Two equal rooms joined by two doors

The hard box 0 < x < 22, 0 < y < 9 has a thin hard wall at x = 11, open for 0 < y < 1 and 6 < y < 9. Bound the lowest levels of the continuum −∇².

Bounds, including those on the lowest level's shift, are rounded outwards (lower ones down, upper ones up). Gaps and the shift come from the printed numbers.

Without the wall, the first levels are 565π²/39204 = 0.1422 and 202π²/9801 = 0.203414. With the doors shut, the first is 202π²/9801 = 0.203414. At energy E, the mode sin qy with q = mπ/9 has κ = √(q² − E), and with unit value at the wall and zero at both ends, its slope drops there by D = 2κ coth 11κ.

Weinstein's method lowers the levels by relaxing ψ = 0 on the wall to the single condition ∫gψ dy = 0. Take g = 1 on (1.25, 5.75) and 4 on (5.75, 6), so that G = ∫g sin qy dy = [cos(5q/4) + 3 cos(23q/4) − 4 cos(6q)]/q. At E = 0.199:

m | κ | D | G | G²/D ≤
1 | 0.277764i | −6.430 | 4.694 | −3.426
2 | 0.537018 | 1.07405 | 1.02334 | 0.976
3 | 0.9474 | 1.895 | −0.8054 | 0.343
4 | 1.323 | 2.646 | 0.935 | 0.331
5 | 1.6874 | 3.375 | −0.591 | 0.104
6 | 2.0463 | 4.093 | −1.083 | 0.287
7 | 2.4024 | 4.805 | 0.518 | 0.056
8 | 2.7567 | 5.513 | −0.630 | 0.072
9 | 3.110 | 6.220 | −0.823 | 0.109
10 | 3.462 | 6.924 | 0.769 | 0.086

The later terms add at most 0.583, for a total of at most −0.479. A negative total means that the constraint removes the one level below E, so λ₁ ≥ 0.199. From above, let ψ solve −∇²ψ = Eψ in each room. Across the doors it is piecewise linear, with 0 at the ends and 1 at 0.5, 6 at 6.5 and 6 at 7.5. Its transform is F = [4 sin(q/2) − 2 sin(q) − 12 sin(6q) + 12 sin(13q/2) + 4 sin(15q/2)]/q². At E = 0.201:

m | κ | D | F | F²D ≤
1 | 0.2813415i | −12.005 | 6.6541 | −531.5
2 | 0.53515 | 1.0703 | −9.8627 | 104.2
3 | 0.9464 | 1.893 | 9.363 | 166.0
4 | 1.3223 | 2.645 | −4.694 | 58.3
5 | 1.687 | 3.374 | 0.726 | 1.8
6 | 2.046 | 4.092 | 2.764 | 31.3
7 | 2.402 | 4.804 | −2.010 | 19.5
8 | 2.7563 | 5.513 | 1.205 | 8.1
9 | 3.1094 | 6.219 | 1.216 | 9.2
10 | 3.4617 | 6.923 | −0.822 | 4.7

The later terms add at most 48.6, for a total of at most −79.8. This has the sign of ∫|∇ψ|² − Eψ², so λ₁ ≤ 0.201. With several functions of each kind the sums become matrices, whose negative eigenvalues count the levels. The first row below starts afresh, with a constant g on each piece of wall and a single hat function in each door, and later rows subdivide these, most finely near the wall's tips. Levels that the first row already fixes to within 0.05% are left out.

functions g, ψ | λ₁ | λ₃ | λ₅ | λ₁'s gap/shift | time
1, 2 | 0.1976 to 0.2014 | 0.409 to 0.439 | 0.526 to 0.563 | 121% | 80 ms
6, 5 | 0.20012 to 0.20045 | 0.4317 to 0.4335 | 0.5584 to 0.5601 | 11% | 0.1 s
12, 12 | 0.200243 to 0.200318 | 0.4323 to 0.4328 | 0.5593 to 0.5597 | 2.4% | 0.1 s
24, 27 | 0.2002759 to 0.2002829 | 0.4325 to 0.4326 | 0.5595 to 0.5596 | 0.22% | 0.2 s

The shift of λ₁ from the shut room is 0.003131 to 0.003139, and the table divides by the first. This shift is also the splitting from the lowest odd state, since that ignores the doors.